Cutting an acyclic C₁₂H₁₄ dication into fragments: lower bounds in the Hubbard model

The neutral parent is C₁₂H₁₄, with the SMILES [CH2]C(=C)C(=C)C=CC(=C)C([CH2])=C. Its 12 carbons, numbered in that order, have one π orbital each, and the 11 bonds are 1–2–3, 4–5, 6–7–8–9, 10–11, 2–4, 4–6, 8–10 and 10–12. The Hamiltonian is H = −t Σ hᵢⱼ + U Σ nᵢ↑nᵢ↓, where hᵢⱼ = Σσ (c†ᵢσ cⱼσ + h.c.) hops along a bond. Here t = 1 and U = 2, so energies are in units of t.

We bound E₀, the lowest energy of this finite lattice model with 10 π electrons, using interacting pieces of at most six atoms.

Bounds are rounded outwards (lower ones down, upper ones up), unless marked “about”. Gaps and percentages come from the printed numbers.

From above, the best determinant found, which breaks spin symmetry with |n↑ − n↓| up to 0.68, gives −9.139 and a Lanczos vector of spin 0 over 627,264 determinants gives E₀ ≤ −9.832, with a hopping energy of −12.5. For a lower bound, put xᵢ = nᵢ − 1 and qᵢ = xᵢ²/2. Since Σxᵢ = −2, the on-site terms equal 2Σqᵢ − 2, and any multiple μ(Σxᵢ + 2) can be subtracted. If H is cut into pieces, E₀ is at least the sum of their lowest eigenvalues, each taken over all electron numbers N and spins S (Anderson's bound).

Start with the bonds. Each term is shared equally among those of the 11 pieces that contain it. Here μ = −1.8, which leaves a constant of 1.6. Like pieces share a row.

piece | how many | N, S | energy ≥
−h₁₂ + 2q₁ + (2/3)q₂ + 1.8x₁ + 0.6x₂ | 6 | 2, 0 | −1.622
−h₂₄ + (2/3)(q₂ + q₄) + 0.6(x₂ + x₄) | 2 | 2, 0 | −1.695
−h₄₆ + (2/3)q₄ + q₆ + 0.6x₄ + 0.9x₆ | 2 | 2, 0 | −1.641
−h₆₇ + q₆ + q₇ + 0.9(x₆ + x₇) | 1 | 2, 0 | −1.562

So E₀ ≥ 1.6 − 6×1.622 − 2×1.695 − 2×1.641 − 1.562 = −16.366. The pieces' ground states disagree: ⟨q₄⟩ is 0.203 in {4, 6} but 0.217 in {4, 5} (the symmetry-averaged trial state has 0.184). Moving a little of a term to the piece where it contributes the higher energy raises the sum.

The next table tunes the shares, then adds a free-electron piece that spans the whole graph (its minimum is −Σ|one-electron levels|), and then lets overlapping pieces trade terms Sᵢ·Sⱼ, xᵢxⱼ and longer hops that cancel in the sum. Each entry has its own tuned μ. A piece that lies inside a larger one is dropped.

pieces | how many | atoms in each | equal | tuned | free piece | trades | gap/hopping energy | seconds
bonds | 11 | 2 | −16.290 | −16.147 | −11.855 | −11.855 | 16% | 1.1
stars (an atom and its neighbours) | 6 | 3–4 | −11.026 | −10.420 | −10.406 | −10.335 | 4.0% | 1.5
connected triples | 14 | 3 | −12.769 | −12.236 | −11.262 | −11.125 | 10% | 1.9
connected sets of four | 17 | 4 | −12.550 | −10.337 | −10.337 | −10.227 | 3.2% | 4.7
bonds with all their neighbours | 5 | 4–6 | −10.922 | −10.191 | −10.191 | −10.026 | 1.6% | 8.6

For the bonds with all their neighbours, the three steps remove 67%, 0% and 15% of the equal shares' gap. Without the free piece, the tuned bonds do worse than simply dropping U, which gives about −13.36.

Here is a whole certificate on the bonds with all their neighbours, with the shares from the column “tuned” rounded. Here μ = −0.56, which leaves a constant of −0.88. Copies are images under the symmetries of H. A piece's slack is its mean in the symmetry-averaged trial state less its bound.

piece | copies | N, S | energy ≥ | slack
−(h₁₂ + h₂₃) − 0.74h₂₄ − 0.34h₄₅ − 0.21h₄₆ + 2(q₁ + q₃) + 1.93q₂ + 0.74q₄ + 0.65q₅ + 0.05q₆ + 0.56(x₁ + x₂ + x₃) + 0.21x₄ + 0.2x₅ | 2 | 5, 1/2 | −2.681 | 0.041
−0.26h₂₄ − 0.66h₄₅ − 0.78h₄₆ − 0.49h₆₇ + 0.07q₂ + 1.26q₄ + 1.35q₅ + 1.52q₆ + 0.39q₇ + 0.35x₄ + 0.36x₅ + 0.34x₆ + 0.21x₇ | 2 | 4, 0 | −1.959 | 0.139
−0.01(h₄₆ + h₇₈) − 0.02h₆₇ + 0.04(q₆ + q₇) + 0.01(x₆ + x₇) | 1 | 4, 0 | −0.041 | 0.008

So E₀ ≥ −0.88 − 2×2.681 − 2×1.959 − 0.041 = −10.201. The slacks of all copies add up to 0.368, which is this certificate's gap up to rounding, and 76% of that lies in the piece on {2, 4, 5, 6, 7} and its image. The best entry in the table of all the cuts gives −10.026 ≤ E₀ ≤ −9.832.